Using the spin of an open shell in a 2-RDM bound: 5 electrons in 5 orbitals of the radical [CH2]C(=C)C with its C2–C4 bond stretched to 2.15 Å

The radical C₄H₇ (SMILES [CH2]C(=C)C, with its heavy atoms numbered from the left), with its C2–C4 bond stretched from 1.51 to 2.15 Å. Bond lengths in Å: C1–C2, C2–C3 1.38. We keep 5 electrons in 5 atom-centred combinations of ROHF/cc-pVDZ orbitals of the doublet, and freeze the other 26. They are 1 = sp(C1→C2), 2 = sp(C2→C1), 3 = p(C1), 4 = p(C2), 5 = p(C3).

H = Σ h_pq E_pq + ½ Σ (pq|rs)(E_pq E_rs − δ_qr E_ps), where E_pq = a_p†a_q + b_p†b_q, and a and b annihilate up and down electrons. Our bounds are for this finite model, defined by these rounded integrals, with h_pq = h_qp, (pq|rs) = (qp|rs) = (rs|pq) and all others zero. All energies are in millihartree.
h11 = −2147, h22 = −2254, h33 = −1825, h44 = −1976, h55 = −1409, h12 = −616, h14 = 1, h23 = 1, h34 = −126, h35 = −7, h45 = −109
(11|11) = 822, (11|22) = 547, (11|33) = 591, (11|44) = 405, (11|55) = 233, (22|22) = 856, (22|33) = 395, (22|44) = 637, (22|55) = 304, (33|33) = 569, (33|44) = 325, (33|55) = 205, (44|44) = 633, (44|55) = 325, (55|55) = 569
(12|12) = 16, (13|13) = 68, (14|14) = 4, (23|23) = 4, (24|24) = 79, (25|25) = 2, (34|34) = 6, (35|35) = 1, (45|45) = 6
(11|12) = 23, (11|35) = 10, (11|45) = −10, (22|12) = 23, (22|34) = −2, (22|35) = 5, (22|45) = −21, (33|12) = 3, (33|34) = −6, (33|35) = 8, (33|45) = −6, (44|12) = 2, (44|34) = −11, (44|35) = 3, (44|45) = −11, (55|12) = −2, (55|34) = −6, (55|35) = 8, (55|45) = −6
(12|34) = 7, (12|35) = −1, (13|14) = 7, (13|15) = 2, (13|23) = 5, (13|24) = 23, (13|25) = −3, (14|23) = 3, (14|24) = 5, (14|25) = −1, (23|24) = 9, (23|25) = −1, (24|25) = −9, (34|35) = −1, (35|45) = −1

How cheaply can we narrow the window on the energy E of the lowest doublet, and how much comes from its spin alone? The variational 2-RDM (two-electron reduced density matrix) lower bound, or bootstrap, is a semidefinite program. Its unknowns are the one- and two-body moments (expectation values), and it minimizes ⟨H⟩ under conditions that the true state meets. The moments that it finds, the minimizer, need not be those of any state. They can be taken real, and averaged over spin rotations. For an open shell, averaging over rotations makes the program smaller but the bound weaker. We start with the sum rules ⟨N⟩ = 5, ⟨E_pq N⟩ = 5⟨E_pq⟩ and ⟨S²⟩ = ¾, and with ⟨O†O⟩ ≥ 0 for every O that removes two electrons (the P condition), adds two (Q) or moves one (G). Our plan from the start is to take the state with Sz = S in place of the average over rotations. In the first step we compare that with some cheap conditions, and then we set a target for the gap. At each later step we try further conditions, going on to larger ones, up to a limit, if none gains much. We shortlist them by their results, and from that list keep the cheapest that meets the target, or else the cheapest that gains at least nine tenths as much as the best.

For orbital 1, say, α1 = a1†a1, β1 = b1†b1, α1′ = 1 − α1, n1 = E11, q1 = n1 − 1, S1 is its spin, and s1 projects on single occupation. A configuration lists the number of electrons in each orbital. The upper bound comes from a trial state, here the lowest doublet eigenvector, at −7041.568. Its main configurations, with their weights rounded down, are 11111 33.5%, 02111 13.0%, 20111 13.0%, 11201 5.8%, 11102 4.9%, 11021 4.8%. Numbers are computed in floating point unless they are called proved. Proved bounds are rounded outwards. Unproved energies and gains can be off by 1 in their last digit, as we round them so that they add up. Working uses the printed numbers, an expectation value given without working uses the unrounded moments, and a 0 may be a small number rounded.

Step 1. P, Q and G give −7048.739, which leaves a gap of 7.171. We show a few of the moments, rounded, in units of 10⁻⁴. We mostly pick ones that differ a lot from the trial state's, or that a test below depends on.
moment | meaning | trial state | minimizer
S1·S2 | spin correlation of sp(C1→C2) and sp(C2→C1) | −4154 | −4212
S1·S3 | spin correlation of sp(C1→C2) and p(C1) | 202 | 336
S2·S3 | spin correlation of sp(C2→C1) and p(C1) | −216 | −348
S2·S4 | spin correlation of sp(C2→C1) and p(C2) | 171 | 282
S2·S5 | spin correlation of sp(C2→C1) and p(C3) | −132 | −56
E54 | an electron from p(C2) to p(C3) | 6208 | 6272
E42² | a pair from sp(C2→C1) to p(C2) | −99 | −254
Against the trial state, the minimizer changes the terms of H that move no electrons by −10.79. Among the others, it saves most on moving an electron from p(C2) to p(C3) (−1.96), then a pair from sp(C2→C1) to p(C2) (−1.23), then a pair from sp(C1→C2) to p(C1) (−0.81).

In this step we search separately for inequalities that involve the total spin, and reserve up to two numbered tests for them, even if other kinds of test promise more. To find the other numbered tests, we scan thousands of simple inequalities and equations at the minimizer, and pick a few that it breaks, favouring short ones with a large estimated gain. For contrast, we sometimes add one that it meets.

(1) Let T = S1 + S2, the spin of sp(C1→C2) and sp(C2→C1), and R = S − T. They must couple to spin ½, so T·S = ½(S² + T² − R²) is 0 if T² = 0, and otherwise has these ranges: T² = ¾, −¼ to ¾; T² = 2, −½ to 1. So T² − T·S ≥ 0.
⟨T·R⟩ = ⟨S1·S3 + S1·S4 + S1·S5 + S2·S3 + S2·S4 + S2·S5⟩ = 336 + (−296) + 129 + (−348) + 282 + (−56) = 47
With T·S = T² + T·R, ⟨T² − T·S⟩ = ⟨−T·R⟩ = −47, which is impossible. The trial state gives 28.4. Mixing in 47/75.4 ≈ 62% of the trial state would repair it, so alone it can close at most that much of the gap.

(2) An odd number of electrons in sp(C1→C2), sp(C2→C1) and p(C3) leaves a net spin. With Y = q1 + q2 − q5 and T = S1 + S2 − S5, Y + 2Tz is odd, so its square is at least 1, and averaging over rotations gives 3Y² + 4T² ≥ 3.
⟨Y²⟩ = ⟨3 − s1 − s2 − s5 + 2 q1q2 − 2 q1q5 − 2 q2q5⟩ = 30000 − 5624 − 5624 − 8007 + 2(−4376) − 2(−35) − 2(35) = 1993
⟨T²⟩ = ⟨¾ s1 + ¾ s2 + ¾ s5 + 2 S1·S2 − 2 S1·S5 − 2 S2·S5⟩ = ¾(5624) + ¾(5624) + ¾(8007) + 2(−4212) − 2(129) − 2(−56) ≈ 5871
⟨3Y² + 4T² − 3⟩ = 3(1993) + 4(5871) − 30000 = −537, which is impossible. The trial state gives 194. So alone it can close at most 537/731 ≈ 73% of the gap.

Erdahl's T1 condition is ⟨O†O + OO†⟩ ≥ 0 for any sum O of products of three annihilators. The three-body terms cancel. T2 is like T1, but for products of a creator followed by two annihilators. Three sets in braces give the orbitals for each of O's three factors. Doublet or quartet limits O to that spin.
A condition's cost is its number of Lagrange multipliers: one for an equation or inequality, and r(r + 1)/2 for each spin block with r rows, which makes 1000 for P, Q and G. Its least eigenvalue is that of its matrix at the current minimizer, in the moments' units, with a row for each distinct product of operators. Its gain is the rise in the bound when we add it and solve again.
Instead of averaging over rotations, we can take the member |ψ⟩ of the multiplet with Sz = S. Its up and down moments are then separate unknowns, the sum rules say that N↑ − 3, N↓ − 2 and S₊ = Σ a_p†b_p annihilate it, and each block has one change in Sz instead of one spin.
To search for good orbitals for a type of condition, we estimate the gains of many choices, solve with up to three of the most promising, and list the best. Other candidates may just take the orbitals of a numbered test. In all we solve with 12 conditions, and list 8.
condition | cost | least eigenvalue | gain
(1) alone | 1 | – | 0.129
(2) alone | 1 | – | 0.549
(1) for every choice of orbitals | 10 | – | 0.129
(2) for every choice of orbitals | 30 | – | 0.549
doublet T1 on {2,5}{1,3,5}{2,4,5} | 231 | −53 | 3.626
quartet T2 on {1,2,3,4,5}†{1,4,5}{2,4,5} | 465 | −24 | 1.811
T2 on {1,2,3,4,5}†{1,2}{2,4} | 750 | −56 | 3.183
P, Q and G for Sz = S | 2795 | – | 5.278
Taking Sz = S gains most in this table, but we put a low cap on the others' cost. Adding all of T1 instead would gain 6.478 at a cost of 875. As planned, we take Sz = S from now on, and the gap falls to 1.893. We set a target of 0.15.

Step 2.
moment | meaning | trial state | minimizer
α3 − β3 | spin density of p(C1) | 5397 | 5437
α4 − β4 | spin density of p(C2) | −1569 | −1596
S1·S2 | spin correlation of sp(C1→C2) and sp(C2→C1) | −4154 | −4204
S1·S3 | spin correlation of sp(C1→C2) and p(C1) | 202 | 247
E32E42 | electrons from sp(C2→C1) to p(C1) and from sp(C2→C1) to p(C2) | −20 | −86

(3) The spin of sp(C2→C1) can couple to sp(C1→C2) only while that holds one electron, and S1·S2 is −¾ in a singlet and ¼ in a triplet. So S1·S2 ≥ −¾ s1.
⟨¾ s1 + S1·S2⟩ = ¾(5617) + (−4204) = 8.75, so it holds. The trial state gives 16.6.

(4) In a doublet, the spins of sp(C2→C1) and p(C1) are correlated equally along every axis, since S2·S3 − 3 S2z S3z has spin 2, which can't couple ½ to ½.
⟨S2·S3 − 3 S2z S3z⟩ = ⟨−½ α2α3 + ½ β2α3 + ½ α2β3 − a2†b3†b2a3 − ½ β2β3⟩ = −½(3927) + ½(4162) + ½(1330) − 189 − ½(1288) = −50.5, which is impossible.

(5) This tests the spins and occupations of sp(C1→C2), sp(C2→C1) and p(C1) with the T1 operators u = a1a2b3 and v = a1b2a3, writing (u,v) for ⟨u†v + vu†⟩.
(u,u) = ⟨α1α2β3 + α1′α2′β3′⟩ = ⟨1 − α1 − α2 − β3 + α1α2 + α1β3 + α2β3⟩ = 10000 − 5065 − 4937 − 2378 + 3 + 1052 + 1330 = 5
(v,v) = ⟨α1β2α3 + α1′β2′α3′⟩ = ⟨1 − α1 − β2 − α3 + α1β2 + α1α3 + β2α3⟩ = 10000 − 5065 − 5134 − 7815 + 2905 + 3887 + 4162 = 2940
(u,v) = ⟨−a2†b3†b2a3⟩ = −189
For O = 15u + v, (O,O) = 225(5) + 2940 + 30(−189) = −1605, which is impossible. The trial state gives 1012. So alone it can close at most 1605/2617 ≈ 61% of the gap.

T2′ extends T2 by letting each of its two squares add its own single annihilators, on any of the same orbitals, to O. Braces limit O to some orbitals. We can ask that a few orbitals have a positive reduced density matrix, with only the electron numbers and spins that the other orbitals can complete. Its higher moments are new unknowns, shared with any other condition on those orbitals. Spin-resolved P, Q and G count only the part of O|ψ⟩ whose spin equals its Sz = M ≥ 0. With O′ = [S₊, O] and O″ = [S₊, O′], its squared norm is ⟨O†O⟩ − ⟨O′†O′⟩/(2M + 2) + ⟨O″†O″⟩/(2(2M + 2)(2M + 3)). The quadrupole sum rules say that all two-body operators of spin 2 have zero expectation in a doublet.
We solve with 14 conditions, and list 10.
condition | cost | least eigenvalue | gain
(5) alone | 1 | – | 0.049
quadrupole sum rules | 55 | – | 0.176
T2 on {1,2} | 116 | 1.5 | 0.000
T2′ on {1,2} | 216 | −0.08 | 0.000
spin-resolved P | 380 | −12 | 0.049
spin-resolved Q | 380 | −15 | 0.049
T1 on {2}{1,2,4}{1,3,4,5} | 492 | −14 | 0.720
T2 on {1,3,4}†{1}{1,2,4} | 504 | −15 | 0.344
density matrices of {1,2,3}, {1,2,4} and {1,2,5} | 615 | – | 0.865
spin-resolved G | 1600 | −20 | 0.412
We keep the density matrices of {1,2,3}, {1,2,4} and {1,2,5}, and the gap falls to 1.028.

Step 3. The unit is now 10⁻⁵.
moment | meaning | trial state | minimizer
α1 − β1 | spin density of sp(C1→C2) | 2201 | 2421
α3 − β3 | spin density of p(C1) | 53967 | 54193
S1·S3 | spin correlation of sp(C1→C2) and p(C1) | 2023 | 2386
S2·S3 | spin correlation of sp(C2→C1) and p(C1) | −2162 | −2574
E54 | an electron from p(C2) to p(C3) | 62076 | 62167

(6) X = α1 + α2 + α3 − 1 takes integer values, so X(X − 1) ≥ 0.
⟨½X(X − 1)⟩ = ⟨1 − α1 − α2 − α3 + α1α2 + α1α3 + α2α3⟩ = 100000 − 50854 − 49215 − 78067 + 117 + 39045 + 38978 = 4, so it holds. The trial state gives 10.

(7) In a doublet, the spins of p(C1) and p(C3) are correlated equally along every axis, since S3·S5 − 3 S3z S5z has spin 2, which can't couple ½ to ½.
⟨S3·S5 − 3 S3z S5z⟩ = ⟨−½ α3α5 + ½ β3α5 + ½ α3β5 − a3†b5†b3a5 − ½ β3β5⟩ = −½(59473) + ½(21774) + ½(17848) − (−9922) − ½(42) = −24.5, which is impossible.

We solve with 13 conditions, and list 9.
condition | cost | least eigenvalue | gain
quadrupole sum rules | 55 | – | 0.068
T1 on {3,4,5} | 92 | −80 | 0.102
T2 on {1,2} | 116 | 83 | 0.000
T2′ on {1,2} | 216 | 13 | 0.000
spin-resolved Q | 380 | −115 | 0.035
spin-resolved P | 380 | −120 | 0.043
T1 on {3}{3,4,5}{1,2,3,5} | 450 | −104 | 0.345
T1 on {2}{1,2,4}{1,3,4,5} | 492 | −86 | 0.189
spin-resolved G | 1600 | −155 | 0.327
We keep T1 on {3}{3,4,5}{1,2,3,5}, and the gap falls to 0.683.

Step 4. The unit is now 10⁻⁴.
moment | meaning | trial state | minimizer
α1 − β1 | spin density of sp(C1→C2) | 220 | 239
α2 − β2 | spin density of sp(C2→C1) | −214 | −230
S1·S3 | spin correlation of sp(C1→C2) and p(C1) | 202 | 224
S2·S3 | spin correlation of sp(C2→C1) and p(C1) | −216 | −241
E31E42 | electrons from sp(C1→C2) to p(C1) and from sp(C2→C1) to p(C2) | 95 | 83
Against the trial state, the minimizer changes the terms of H that move no electrons by −1.85. Among the others, it saves most on moving two electrons from sp(C1→C2) and sp(C2→C1) to p(C1) and p(C2) (−0.06), then two electrons from sp(C1→C2) and p(C1) to sp(C2→C1) and p(C2) (−0.05), then a pair from sp(C2→C1) to p(C2) (−0.04).

(8) In a doublet, the spins of p(C1) and p(C2) are correlated equally along every axis, since 3 S3z S4z − S3·S4 has spin 2, which can't couple ½ to ½.
⟨3 S3z S4z − S3·S4⟩ = ⟨½ α3α4 − ½ β3α4 − ½ α3β4 + a3†b4†b3a4 + ½ β3β4⟩ = ½(1859) − ½(1315) − ½(4732) + 2088 + ½(5) = −3.5, which is impossible.

We solve with 12 conditions, and list 9.
condition | cost | least eigenvalue | gain
quadrupole sum rules | 55 | – | 0.067
T2 on {1,2} | 116 | 8.8 | 0.000
T2′ on {1,2} | 216 | 1.3 | 0.000
spin-resolved Q | 380 | −5.6 | 0.015
spin-resolved P | 380 | −8.3 | 0.015
T1 on {1,2}{1,3,4}{2,3,4} | 526 | −2.2 | 0.037
T2 on {1,2}†{3,4}{3,4,5} | 548 | −5.6 | 0.080
density matrices of {1,3,4}, {1,3,5} and {3,4,5} | 615 | – | 0.243
spin-resolved G | 1600 | −9.9 | 0.125
We keep the density matrices of {1,3,4}, {1,3,5} and {3,4,5}, and the gap falls to 0.440.

Step 5.
moment | meaning | trial state | minimizer
α3 − β3 | spin density of p(C1) | 5397 | 5399
α5 − β5 | spin density of p(C3) | 6166 | 6162
S1·S3 | spin correlation of sp(C1→C2) and p(C1) | 202 | 216
S2·S3 | spin correlation of sp(C2→C1) and p(C1) | −216 | −232
E54 | an electron from p(C2) to p(C3) | 6208 | 6211

(9) In a doublet, the spins of sp(C1→C2) and p(C1) are correlated equally along every axis, since S1·S3 − 3 S1z S3z has spin 2, which can't couple ½ to ½.
⟨S1·S3 − 3 S1z S3z⟩ = ⟨−½ α1α3 + ½ β1α3 + ½ α1β3 − a1†b3†b1a3 − ½ β1β3⟩ = −½(3897) + ½(3629) + ½(1055) − (−139) − ½(1096) = −15.5, which is impossible.

We solve with 23 conditions, and list 12. From a long list like this one we also drop some at random, but never the best of all.
condition | cost | least eigenvalue | gain
quadrupole sum rules | 55 | – | 0.029
T2 on {1,2} | 116 | 8.7 | 0.000
T2 on {1,2}†{4,5}{4,5} | 116 | −2.2 | 0.001
T2′ on {1,2} | 216 | 1.4 | 0.000
spin-resolved P | 380 | −6.2 | 0.006
spin-resolved Q | 380 | −3.6 | 0.005
density matrices of {1,4,5}, {2,3,4} and {2,3,5} | 615 | – | 0.072
density matrices of {1,4,5}, {2,3,4}, {2,3,5} and {2,4,5} | 820 | – | 0.085
T1 on {1,2}{1,2,5}{2,3,4,5} | 1048 | −6.0 | 0.138
spin-resolved G | 1600 | −12 | 0.060
all of T1 | 2660 | −7.7 | 0.280
T2 on {1,2,3,4,5}†{1,5}{1,2,5} | 3320 | −1.4 | 0.006
We keep all of T1, and the gap falls to 0.160.

Step 6. The unit is now 10⁻⁵.
moment | meaning | trial state | minimizer
α1 − β1 | spin density of sp(C1→C2) | 2201 | 2161
α2 − β2 | spin density of sp(C2→C1) | −2139 | −2104
S1·S4 | spin correlation of sp(C1→C2) and p(C2) | −1831 | −1863
S2·S4 | spin correlation of sp(C2→C1) and p(C2) | 1710 | 1740
E21E43 | electrons from sp(C1→C2) to sp(C2→C1) and from p(C1) to p(C2) | 60045 | 59897

We solve with 9 conditions, and list 7.
condition | cost | least eigenvalue | gain
quadrupole sum rules | 55 | – | 0.012
T2 on {1,2} | 116 | 80 | 0.000
spin-resolved P | 380 | −10 | 0.004
spin-resolved Q | 380 | −5.3 | 0.003
T1 on {1,2,3,4} | 620 | 0.99 | 0.000
T1 on {1,2}{1,2,5}{2,3,4,5} | 1048 | 0.02 | 0.000
spin-resolved G | 1600 | −11 | 0.014
The last addition has cut the gain of T1 on {1,2}{1,2,5}{2,3,4,5} from 0.138 to 0.000. We keep the quadrupole sum rules, and the gap falls to 0.148.

That meets the target. All three spin-resolved conditions and the quadrupole sum rules, in place of our additions, would leave 1.247. Leaving out each addition in turn would lose 0.066, 0.000, 0.067, 0.263 and 0.012. So T1 on {3}{3,4,5}{1,2,3,5}, the costliest that the target can spare, could now be dropped, which would save 450 and leave a gap of 0.148. For comparison, P, Q and G for Sz = S would leave 0.226 with all of T1 at a cost of 2660, or 0.035 with all of T2′ at a cost of 36960.

For the conditions that we kept, the Lagrange multipliers write H as a constant plus terms with nonnegative expectation values (a sum-of-squares certificate, too long to print). Rounding them and the trial state, checking in exact arithmetic and rounding the result outwards proves −7041.716 ≤ E ≤ −7041.567.
Evaluating the certificate in the trial state shows where the remaining gap is, rounded so as to add up: 0.006 in P, 0.001 in Q, 0.110 in G, 0.009 in the density matrices of {1,2,3}, {1,2,4} and {1,2,5}, 0.004 in the density matrices of {1,3,4}, {1,3,5} and {3,4,5} and 0.018 in all of T1. The other conditions have under 0.001 each.